Moment hierarchy for the spin-1/2 anisotropic XY model on a modulated square lattice, J = (0.2, 0.8, 1), η = 0.25

Spins 1/2 with Pauli matrices X, Y, Z sit on an infinite square lattice with a periodic pattern of couplings. Its 2D cell has three sites (A1, A2, B), and A2(0,1) is A2 shifted by (0,1) cells. Each cell's six bonds form three symmetry classes:
class 1, J₁ = 0.2: A1–B, A2–B (making three-site paths)
class 2, J₂ = 0.8: A1–A2(0,1), A1–A2(−1,1) (making chains)
class 3, J₃ = 1: A1–B(−1,0), A2–B(−1,0) (making three-site paths)
H = Σ J (XᵢXⱼ + η YᵢYⱼ) counts each bond once, with η = 0.25. Bound the ground-state energy per site, e.

Bounds and proved ranges are rounded outwards (lower ends down, upper ends up). Gaps and percentages come from the printed numbers.

Let x₁, x₂, x₃ be the means of ⟨XX⟩ over each class and y₁, y₂, y₃ those of ⟨YY⟩ over each class. Then e = (2/15)x₁ + (8/15)x₂ + (2/3)x₃ + (1/30)y₁ + (2/15)y₂ + (1/6)y₃. One bond splits into blocks with ZZ = −1 and 1, with levels −0.25, 0.25, −0.15, 0.15 in class 1; −1, 1, −0.6, 0.6 in class 2; −1.25, 1.25, −0.75, 0.75 in class 3. Term by term, e ≥ −(2/3) × 0.25 − (2/3) × 1 − (2/3) × 1.25 > −1.6667.

Any state bounds e from above. These repeat a unit along the given cell vectors, perhaps with commuting or disjoint gates on top, so that interval arithmetic can evaluate them on the infinite lattice.
optimized unit | repeated by | e ≤
six unentangled spins | (1,0) (1,−2) | −1.3333
six spins with 12 commuting gates exp(−iθSᶻSᶻ), one a bond, in local axes | (1,0) (1,−2) | −1.3432
one 12-site cluster | (2,0) (0,2) | −1.3415
one 12-site cluster joined by three 4-site gates | (2,0) (0,2) | −1.3433

The matrix ⟨P†Q⟩ over any list of operators is positive semidefinite in every state. A ground state averaged over symmetries keeps its energy, so entries can be equated under translations and 2 point operations, and many vanish or coincide by spin symmetries and time reversal. Optimizing over the remaining entries, or moments, is a semidefinite program, whose dual certificate is verified in interval arithmetic. Lists are centred on A1 and B, with 1 included, and reach is the sum of an operator's sites' distances from the centre, in bonds. For example, with A1, B, A2(0,1), B(−1,0) as sites 0 to 3, the matrix's real part includes
P \ Q | X₀ | X₁ | X₂ | iZ₀Y₂ | iZ₀Y₃
X₀ | 1 | x₁ | x₂ | y₂ | y₃
X₁ | x₁ | 1 | ⟨X₁X₂⟩ | 0 | 0
X₂ | x₂ | ⟨X₁X₂⟩ | 1 | −⟨Z₀Z₂⟩ | 0
iZ₀Y₂ | y₂ | 0 | −⟨Z₀Z₂⟩ | 1 | ⟨Y₂Y₃⟩
iZ₀Y₃ | y₃ | 0 | 0 | ⟨Y₂Y₃⟩ | 1

rung | operators added (how many at each centre) | moments | e ≥ | relative gap to −1.3433 | seconds
1 | X, Y, Z to reach 1 (15+15); H's own bond strings to reach 1 (8+8) | 30 | −1.3744 | 2.3% | <0.1
2 | X, Y, Z to reach 2 (39+39) | 96 | −1.3744 | 2.3% | <0.1
3 | other Pauli strings on bonds to reach 1 (28+28) | 96 | −1.3472 | 0.29% | 0.1
4 | products of spins two steps apart to reach 2 (126+126) | 1248 | −1.3452 | 0.14% | 2
5 | three-spin products to reach 2 (162+162) | 1248 | −1.3438 | 0.037% | 2
6 | H's own bond strings to reach 5 (72+72) | 3676 | −1.3435 | 0.015% | 19
Three-spin products live on connected triples.

Starting from rung 5's −1.3438, each group of operators is either dropped or extended by one shell:
operators | e ≥ if dropped | next reach (how many) | moments | e ≥ if extended
X, Y, Z | −1.3438 | not run | – | –
H's own bond strings | −1.3438 | 3 (32+32) | 2090 | −1.3437
other Pauli strings on bonds | −1.3439 | not run | – | –
products of spins two steps apart | −1.3457 | not run | – | –
three-spin products | −1.3452 | not run | – | –

Rung 6 raises the −1.6667 found by hand to −1.3435, with a separate certificate that isn't printed. So −1.3435 ≤ e ≤ −1.3433. Diagonalizing 12 sites with periods (2,0) (1,−2) gives an uncertified −1.3434. Minimizing and maximizing a mean under rung 5 and e ≤ −1.3433 bounds it too.
symmetry-averaged mean | rung 6, uncertified | best trial state | proved range
x₁ | −0.988 | −0.988 | −0.993 to −0.980
x₂ | −0.991 | −0.991 | −0.995 to −0.985
x₃ | −0.994 | −0.994 | not run
y₁ | −0.012 | −0.007 | not run
y₂ | −0.052 | −0.050 | not run
y₃ | −0.080 | −0.078 | −0.105 to −0.061
XX on A1–A2 (2 steps) | 0.988 | not run | 0.981 to 0.993
XX on A1–A1(1,0) (2 steps) | 0.988 | not run | 0.981 to 0.993
XX on A1–A1(0,1) (3 steps) | −0.988 | not run | −0.997 to −0.973
XX on A1–B(1,0) (3 steps) | −0.988 | not run | not run
XX on A1–B(0,−1) (4 steps) | 0.989 | not run | not run

At other values of η, rung 5 and a state with commuting gates, its repeating unit and angles chosen afresh for each row, give these bounds, beside some of the rung's uncertified means:
η | e ≥ | e ≤ | relative gap | y₁ | y₂ | y₃ | XX on A1–A2
−0.35 | −1.3543 | −1.3527 | 0.12% | 0.02 | 0.08 | 0.12 | 0.97
−0.15 | −1.3371 | −1.3369 | 0.015% | 0.01 | 0.03 | 0.05 | 1.00
0.05 | −1.3338 | −1.3337 | 0.0075% | −0.002 | −0.01 | −0.02 | 1.00
0.45 | −1.3690 | −1.3652 | 0.28% | −0.03 | −0.11 | −0.16 | 0.96
0.65 | −1.4134 | −1.3988 | 1.0% | −0.07 | −0.18 | −0.27 | 0.89
1.05 | −1.6223 | −1.5424 | 5.2% | −0.55 | −0.66 | −0.73 | 0.38